BN¹¹⁺ at a bond length of 1: bounding the electron's mean position along the axis from both sides by a moment bootstrap

An electron moves around two fixed nuclei on the z axis: A, of charge 7, at z = −0.5, and B, of charge 5, at z = 0.5. Its distances are a from A and b from B. E is the ground-state energy. In atomic units, without the constant Coulomb energy between A and B,
  H = −∇²/2 + V, with V = −7/a − 5/b.
Take it as known from a trial state that E ≤ −29.5286. The trial state's other means are not bounds, however. The task is to bound the electron's mean position along the axis in the exact state, without a basis set.

The configurations are |a − b| ≤ 1 ≤ a + b. Let c = (a² + b² − 1)/(2ab), the cosine of the angle between the directions to A and B. The lowest state is unique and has no nodes, so it is a function of a and b. With Δ = ∇²,
  |∇a|² = 1, |∇b|² = 1, ∇a·∇b = c, Δa = 2/a, Δb = 2/b.
The quantity to bound is the mean of O = a²/2 − b²/2. In the trial state, which comes from a large variational calculation, this mean is about −0.489 (computed).

Let ψ be the lowest state, ⟨X⟩ the mean of X with weight |ψ|², and g = ∇ ln ψ. For any function f, ⟨f(H − E)⟩ = 0, which after integrating by parts reads
  ⟨f|g|²/2 + f(V − E) − Δf/4⟩ = 0.
For any vector field Y, integrating by parts gives
  ⟨Y·g + div Y/2⟩ = 0,
where div(h∇v) = ∇h·∇v + hΔv. Here Y and ∇f must stay bounded near the charges, have no jumps, and grow at most like a power, so that no boundary term is left. The bootstrap keeps a few of these identities, forgets that they come from a wave function, and allows any probability distribution of the configuration and of g that satisfies them. The bound is the most extreme mean of any allowed distribution. An identity that this distribution already satisfies can't improve it alone. One that it violates may not either, if other distributions tie with it. To prove a bound, add the identities with multipliers, so that f and Y become sums. Completing the square in g gives
  ⟨f(V − E) − Δf/4 + div Y/2 − |Y|²/(2f)⟩ ≤ 0, provided that f ≥ 0.
As f ≥ 0, this stays true with E raised to −29.5286. Call the function in these brackets U. Then if O + U ≥ C everywhere, ⟨O⟩ ≥ C, and if O − U ≤ C everywhere, ⟨O⟩ ≤ C. “Proved” means that this was verified rigorously for all configurations by Bernstein subdivision. Proved bounds are rounded outwards. Limits are for ε → 0⁺, and a vanishing probability can still add to a mean that is large there. The distributions are rounded, so they meet even the kept identities only to within about 3% of their terms.

Each round scans a list of 26 simple identities (27 for the upper bound) for single additions, taking each f with its matching Y. It also looks for groups, by adding all the identities up to some degree and, if they gain, dropping the least useful in turn. It sets aside additions that gain too little, are numerically doubtful, or would bring more than 6 new identities or 14 in all. Of the rest it keeps the one with the largest estimate of ln(old gap/new gap)/(n + 1), even if another has a better bound. Here n is the number of identities added, and the gap is to the trial state's mean of O. Any other additions shown are picked afterwards, and only if their bounds are worse and don't nearly tie. The tests on the distributions also come afterwards, and play no part in the choice.

First the lower bound. Start with (1), (2) and (3):
  (1) f = 1: ⟨|g|²⟩/2 − 7⟨1/a⟩ − 5⟨1/b⟩ − E = 0.
  (2) Y = ∇a: ⟨∇a·g⟩ + ⟨1/a⟩ = 0.
  (3) Y = ∇b: ⟨∇b·g⟩ + ⟨1/b⟩ = 0.
No bound is found with these alone, so the search first adds (4), (5) and (6):
  (4) f = b²: ⟨b²|g|²⟩/2 − 3/2 − 7⟨b²/a⟩ − 5⟨b⟩ − E⟨b²⟩ = 0.
  (5) Y = b²∇a: ⟨b²∇a·g⟩ + ⟨b²/a⟩ + ⟨bc⟩ = 0.
  (6) Y = b²∇b: ⟨b²∇b·g⟩ + 2⟨b⟩ = 0.
With f = 0.00235 + 0.043b² and Y = (0.06 + 0.26b²)∇a + (0.012 + 0.01b²)∇b, ⟨O⟩ ≥ −0.52 is proved.
The allowed distribution with the smallest ⟨O⟩ is about this one (computed), which no wave function has:
  probability 0.754 at a = 0.124, b = 0.971 (on the side of A), with g = −7.11∇a − 0.5∇b
  probability 0.24 at a = 0.216, b = 1.216 (on the axis, on the side of A), with g = −6.74∇a − 0.41∇b
  probability 0.006 at a = 1.015, b = 0.015 (on the axis, on the side of B), with g = −25.5∇a − 5.1∇b

Round 1. Some of the candidate identities, tested on this distribution with E = −29.5286:
  (7) Y = ab∇a: ⟨ab∇a·g⟩ + 3⟨b⟩/2 + ⟨ac⟩/2 = 0.
    Here the left side is −1.09 + 1.54 + 0.02 ≈ 0.47.
  (8) f = b: ⟨b|g|²⟩/2 − ⟨1/b⟩/2 − 5 − 7⟨b/a⟩ − E⟨b⟩ = 0.
    Here the left side is 25.6 − 0.7 − 5.0 − 50.8 + 30.2 ≈ −0.7.
  (9) Y = b∇a: ⟨b∇a·g⟩ + ⟨b/a⟩ + ⟨c⟩/2 = 0.
    Here the left side is −7.23 + 7.26 + 0.06 ≈ 0.09.
  (10) Y = b∇b: ⟨b∇b·g⟩ + 3/2 = 0.
    Here the left side is −1.55 + 1.50 ≈ −0.05.
  (11) f = a: ⟨a|g|²⟩/2 − ⟨1/a⟩/2 − 7 − 5⟨a/b⟩ − E⟨a⟩ = 0.
    Here the left side is 6.49 − 3.60 − 7.00 − 2.72 + 4.47 ≈ −2.36.
  (12) Y = a∇a: ⟨a∇a·g⟩ + 3/2 = 0.
    Here the left side is −1.21 + 1.50 ≈ 0.29.
  (13) Y = a∇b: ⟨a∇b·g⟩ + ⟨a/b⟩ + ⟨c⟩/2 = 0.
    Here the left side is −0.488 + 0.545 + 0.058 ≈ 0.115.
Adding identities to those kept so far would give (computed):
  (7): ⟨O⟩ ≥ −0.5058
  (8), (9) and (10): ⟨O⟩ ≥ −0.5138
  (11), (12) and (13): ⟨O⟩ ≥ −0.5112
Keep (7). With f = 0.00288 + 0.0464b² and Y = (0.065 + 0.034ab + 0.28b²)∇a + (0.0148 + 0.01b²)∇b, ⟨O⟩ ≥ −0.5063 is proved.
The allowed distribution with the smallest ⟨O⟩ is about this one (computed), which no wave function has:
  probability 0.867 at a = 0.176, b = 0.981 (on the side of A), with g = −7.16∇a − 0.51∇b
  probability 0.12 at a = 0.4, b = 1.4 (on the axis, on the side of A), with g = −6.74∇a − 0.37∇b
  probability 0.013 at a = 1.021, b = 0.021 (on the axis, on the side of B), with g = −22.7∇a − 5.1∇b
  probability 2.2ε at a = ε, b = 1 + ε (at A), with g = −7∇a − 0.5∇b

Round 2. Some of the candidate identities, tested on this distribution with E = −29.5286:
  (8) as above.
    Here the left side is 26.2 − 0.8 − 5.0 − 52.2 + 30.1 ≈ −1.7.
  (9) as above.
    Here the left side is −7.28 + 7.45 + 0.06 ≈ 0.23.
  (12) as above.
    Here the left side is −1.80 + 1.50 ≈ −0.30.
  (13) as above.
    Here the left side is −0.767 + 0.822 + 0.058 ≈ 0.113.
  (11) as above.
    Here the left side is 10.3 − 3.7 − 7.0 − 4.1 + 6.3 ≈ 1.8.
  (10) as above.
    Here the left side is −1.52 + 1.50 ≈ −0.02.
Adding identities to those kept so far would give (computed):
  (11), (12) and (13): ⟨O⟩ ≥ −0.4990
  (8), (9) and (10): ⟨O⟩ ≥ −0.4999
  (13): ⟨O⟩ ≥ −0.5055
  (8), (9), (12) and (13): ⟨O⟩ ≥ −0.4977
  (9): ⟨O⟩ ≥ −0.5026
Keep (8), (9), (12) and (13). Leaving one of them out would give, for example (computed):
  (8), (9) and (12) alone: ⟨O⟩ ≥ −0.5002
  (8), (9) and (13) alone: ⟨O⟩ ≥ −0.4995
With f = 0.00501 + 0.084b + 0.0017b² and Y = (0.095 − 0.04a + 0.6b + 0.073ab − 0.06b²)∇a + (0.031 + 0.05a − 0.01b²)∇b, ⟨O⟩ ≥ −0.498 is proved.
The allowed distribution with the smallest ⟨O⟩ is about this one (computed), which no wave function has:
  probability 0.688 at a = 0.223, b = 1.06 (on the side of A), with g = −7∇a − 0.32∇b
  probability 0.23 at a = 0.18, b = 0.82 (between A and B, on the side of A), with g = −7.33∇a − 0.44∇b
  probability 0.053 at a = 0.02, b = 1.02 (on the axis, on the side of A), with g = −6.98∇a − 0.23∇b
  probability 0.029 at a = 0.5, b = 1.5 (on the axis, on the side of A), with g = −6.64∇a − 0.25∇b

Round 3. Some of the candidate identities, tested on this distribution with E = −29.5286:
  (14) f = ab²: ⟨ab²|g|²⟩/2 − 3⟨a⟩/2 − ⟨b²/a⟩/2 − 5⟨ab⟩ − 7⟨b²⟩ − ⟨bc⟩ − E⟨ab²⟩ = 0.
    Here the left side is 5.84 − 0.32 − 3.61 − 1.10 − 7.34 − 0.18 + 6.91 ≈ 0.20.
  (15) Y = ab²∇a: ⟨ab²∇a·g⟩ + 3⟨b²⟩/2 + ⟨abc⟩ = 0.
    Here the left side is −1.65 + 1.57 + 0.05 ≈ −0.03.
  (16) Y = ab²∇b: ⟨ab²∇b·g⟩ + 2⟨ab⟩ + ⟨b²c⟩/2 = 0.
    Here the left side is −0.539 + 0.439 + 0.125 ≈ 0.025.
  (10) as above.
    Here the left side is −1.50 + 1.50 ≈ 0.00.
  (11) as above.
    Here the left side is 5.25 − 3.54 − 7.00 − 1.03 + 6.21 ≈ −0.11.
Adding identities to those kept so far would give (computed):
  (14), (15) and (16): ⟨O⟩ ≥ −0.4944
  (10): no gain (meaning under about 1% of what is left to gain)
  (11): ⟨O⟩ ≥ −0.4968
Keep (14), (15) and (16). Leaving one of them out would give, for example (computed):
  (14) and (15) alone: ⟨O⟩ ≥ −0.4953
With f = 0.00868 + 0.15b − 0.0294b² + 0.004ab² and Y = (0.119 − 0.08a + 1.1b + 0.192ab − 0.312b² − 0.05ab²)∇a + (0.0536 + 0.072a − 0.035b² + 0.05ab²)∇b, ⟨O⟩ ≥ −0.4947 is proved.

Now the upper bound. Start with (1), (2) and (3).
No bound is found with these alone, so the search first adds (17), (18) and (19):
  (17) f = a²: ⟨a²|g|²⟩/2 − 3/2 − 5⟨a²/b⟩ − 7⟨a⟩ − E⟨a²⟩ = 0.
  (18) Y = a²∇a: ⟨a²∇a·g⟩ + 2⟨a⟩ = 0.
  (19) Y = a²∇b: ⟨a²∇b·g⟩ + ⟨a²/b⟩ + ⟨ac⟩ = 0.
With f = 0.053 + 0.062a² and Y = (0.38 − 0.2a²)∇a + (0.026 + 0.55a²)∇b, ⟨O⟩ ≤ −0.371 is proved.
The allowed distribution with the largest ⟨O⟩ is about this one (computed), which no wave function has:
  probability 0.63 at a = 0.192, b = 0.902 (on the side of A), with g = −6.74∇a − 0.84∇b
  probability 0.29 at a = 0.092, b = 1.092 (on the axis, on the side of A), with g = −7.07∇a − 0.57∇b
  probability 0.08 at a = 1.07, b = 0.28 (on the side of B), with g = −1.2∇a − 5.29∇b
  probability 0.14ε at a = 1 + ε, b = ε (at B), with g = −1.57∇a − 5.01∇b

Round 1. Some of the candidate identities, tested on this distribution with E = −29.5286:
  (7) as above.
    Here the left side is −0.99 + 1.36 + 0.003 ≈ 0.37.
  (9) as above.
    Here the left side is −6.11 + 6.42 + 0.02 ≈ 0.33.
  (8) as above.
    Here the left side is 21.3 − 0.7 − 5.0 − 45.0 + 26.8 ≈ −2.6.
  (10) as above.
    Here the left side is −1.37 + 1.50 ≈ 0.13.
  (11) as above.
    Here the left side is 4.73 − 3.25 − 7.00 − 3.02 + 6.89 ≈ −1.65.
  (12) as above.
    Here the left side is −1.25 + 1.50 ≈ 0.25.
  (13) as above.
    Here the left side is −0.445 + 0.604 + 0.024 ≈ 0.183.
Adding identities to those kept so far would give (computed):
  (7): ⟨O⟩ ≤ −0.403
  (9): ⟨O⟩ ≤ −0.391
  (8), (9) and (10): ⟨O⟩ ≤ −0.391
  (11), (12) and (13): ⟨O⟩ ≤ −0.399
Keep (7). With f = 0.0542 + 0.071a² and Y = (0.38 − 0.2a² + 0.12ab)∇a + (0.03 + 0.6a²)∇b, ⟨O⟩ ≤ −0.401 is proved.
The allowed distribution with the largest ⟨O⟩ is about this one (computed), which no wave function has:
  probability 0.872 at a = 0.234, b = 0.946 (on the side of A), with g = −6.81∇a − 1.1∇b
  probability 0.097 at a = 0.033, b = 1.033 (on the axis, on the side of A), with g = −7.07∇a − 0.56∇b
  probability 0.028 at a = 1.2, b = 0.7 (on the side of B), with g = −1.2∇a − 5.71∇b
  probability 0.003 at a = 0.985, b = 0.015 (between A and B, on the side of B), with g = −1.53∇a − 4.97∇b

Round 2. Some of the candidate identities, tested on this distribution with E = −29.5286:
  (12) as above.
    Here the left side is −1.52 + 1.50 ≈ −0.02.
  (13) as above.
    Here the left side is −0.315 + 0.464 + 0.005 ≈ 0.154.
  (4) as above.
    Here the left side is 21.2 − 1.5 − 45.4 − 4.7 + 26.5 ≈ −3.9.
  (20) Y = ab∇b: ⟨ab∇b·g⟩ + 3⟨a⟩/2 + ⟨bc⟩/2 = 0.
    Here the left side is −0.238 + 0.366 + 0.009 ≈ 0.137.
  (5) as above.
    Here the left side is −6.07 + 6.48 + 0.02 ≈ 0.43.
  (10) as above.
    Here the left side is −1.16 + 1.50 ≈ 0.34.
Adding identities to those kept so far would give (computed):
  (12): no gain
  (4), (5), (12), (13) and (20): ⟨O⟩ ≤ −0.438
  (10): ⟨O⟩ ≤ −0.408
Keep (4), (5), (12), (13) and (20). Leaving one of them out would give, for example (computed):
  (4), (12), (13) and (20) alone: ⟨O⟩ ≤ −0.426
  (4), (5), (12) and (13) alone: ⟨O⟩ ≤ −0.417
With f = 0.07707 + 0.058a² − 0.03b² and Y = (0.53 − 0.33a − 0.03a² + 0.37ab − 0.2b²)∇a + (−0.0043 + 0.4a + 0.3a² − 0.3ab)∇b, ⟨O⟩ ≤ −0.435 is proved.
One more round was tried, but did not end in a better proved bound.

Together, −0.4947 ≤ ⟨O⟩ ≤ −0.435.